Sum-rule bounds on the π polarizability of 2-chloroaniline

2-Chloroaniline, C₆H₆ClN, is the planar ring C(NH₂)–C(Cl)–CH–CH–CH–CH, numbered 1 to 6 in that order, with N7 on C1 and Cl8 on C2. The ring atoms lie on a circle in the yz plane, with z pointing from its centre to C1 and numbers increasing from +z towards +y, and outside bonds are radial (120° angles within substituents). It has C1–C2 = 1.41, C2–C3 = 1.39, C3–C4 = 1.40, C4–C5 = 1.40, C5–C6 = 1.39, C6–C1 = 1.41, C1–N7 = 1.37, C2–Cl8 = 1.75, N–H = 1.01 and C–H = 1.09 Å. Ĥ is the Coulomb Hamiltonian of 10 π electrons (56 more are frozen) in 8 orbitals: π₁² π₂² π₃² π₄² π₅² of Hartree–Fock (RHF) in cc-pVDZ, and the 3 virtual π combinations closest to the STO-3G space. Its rounded integrals define a finite-basis problem, not the continuum one. Energies are in Eh, with totals counted from E(RHF) = −744.674 Eh. The Fock levels are π₁ −0.560 (23% on C1), π₂ −0.477 (61% on Cl8), π₃ −0.447 (29% on N7), π₄ −0.337 (26% on C6), π₅ −0.288 (27% on C4), π₆ 0.229 (28% on C5), π₇ 0.249 (36% on C1) and π₈ 0.460. Percentages are uncertified weights of orbitals on atoms and, below, of vectors in excitations i → a of the RHF determinant (only the largest are listed).

ψ is the lowest of 1176 ¹A′ states (in Cs). An excited state n, at ω above it, has strength s = |⟨n|Z|ψ⟩|², where Z sums the electrons' coordinates. Bound α_zz = 2Σs/ω, and likewise α_yy, in atomic units, from the sums m_k = Σsωᵏ, which are expectation values in ψ, and a sharp floor under ω. Bounds are rounded outwards. Widths are taken from the printed bounds; other table entries, intermediate steps and diagnostics use unrounded values.

Z takes ψ into 1175 excited ¹A′ states, as 50% π₅ → π₇ and 35% π₄ → π₆. The lowest (49% π₅ → π₆) has ω ≥ Δ = 0.236. Both ψ and Δ come from an untimed diagonalization, and are then verified. The sums are m₀ = 6.06456, m₁ = 2.42309, m₂ = 1.00271 and m₃ = 0.441936. Putting every ω at Δ gives Unsöld's α_zz ≤ 2m₀/Δ = 12.129/0.236 ≈ 51.4. The mean is a₁ = m₁/m₀ = 0.39955, so by convexity α_zz ≥ 12.129/0.39955 ≈ 30.3. With the variance b₁² = m₂/m₀ − a₁² ≈ 0.00570, the worst case is a 2×2 matrix with elements a₁, b₁ and a* that has one level at Δ. That needs a* = 0.236 + 0.00570/(0.39955 − 0.236) ≈ 0.271, so α_zz ≤ 12.129/(0.39955 − 0.00570/0.2708) ≈ 32.1. From m₃ the true element is a₂ ≈ 0.7955, and 12.129/(0.39955 − 0.00570/0.7955) ≈ 30.91 is a lower bound again. In general the sums through m_2k fix k Lanczos steps, and α_zz = 2m₀/(a₁ − b₁²/(a₂ − b₂²/…)). As the derivatives of 1/ω alternate in sign, this is too low when cut off after a_k (Gauss), and too high when closed by the a* that puts a pole at Δ (Radau):
k | a_k | b_k | a* | α_zz ≥ | ≤ | width/middle
1 | 0.3995 | 0.07549 | 0.2708 | 30.3 | 32.1 | 5.8%
2 | 0.7955 | 0.3069 | 0.4155 | 30.91 | 31.14 | 0.74%
3 | 0.9789 | 0.4316 | 0.5667 | 30.989 | 31.038 | 0.16%
4 | 1.143 | 0.4149 | 0.5345 | 31.0073 | 31.0171 | 0.032%
5 | 1.346 | 0.5596 | 0.6219 | 31.0102 | 31.0125 | 0.0074%

The 5 steps take 3 ms. At k = 2, Gauss puts the rounded strengths 5.866 at 0.386 and 0.199 at 0.809, and Radau 0.312 at 0.236, 5.673 at 0.401 and 0.079 at 0.974. The uncertified spectrum's main lines are 1.48 at 0.340 (71% π₅ → π₇), 0.380 at 0.375 (24% π₅ → π₈) and 3.66 at 0.401 (75% π₄ → π₆). Radau's pole at Δ gives 8.5% of its bound, but the real level only 0.010% of α_zz. The upper side has 56% of the unrounded slack. The oscillator strengths sum to 2m₁ = 4.85, against 10 active electrons.

Y takes ψ into 1175 excited ¹A′ states, as 43% π₅ → π₆, 37% π₄ → π₇ and 5.5% π₂ → π₆. The lowest (49% π₅ → π₆) has ω ≥ Δ = 0.236. Here m₀ = 4.813, so α_yy ≤ 9.627/0.236 ≈ 40.8, and then:
k | a_k | b_k | a* | α_yy ≥ | ≤ | width/middle
1 | 0.4249 | 0.08295 | 0.2724 | 22.6 | 24.1 | 6.4%
2 | 0.7456 | 0.3305 | 0.4668 | 23.16 | 23.40 | 1.0%
3 | 0.7941 | 0.4329 | 0.8086 | 23.277 | 23.343 | 0.28%

By each table's last row, the difference α_zz − α_yy lies in [7.6672, 7.7355], and its sign is settled at k = 1. At a frequency ν < 0.236, 2/ω becomes 1/(ω − ν) + 1/(ω + ν). At k = 5, the ν² coefficient of α_zz lies in [211.00, 211.46], and α_zz(ν) in:
ν | k = 1 | k = 2 | k = 5
0.071 | [31.3, 33.6] | [31.98, 32.33] | [32.1131, 32.1185]
0.14 | [34.6, 39.7] | [35.54, 36.53] | [35.813, 35.845]
0.21 | [41.9, 73.4] | [43.7, 52.0] | [44.59, 45.20]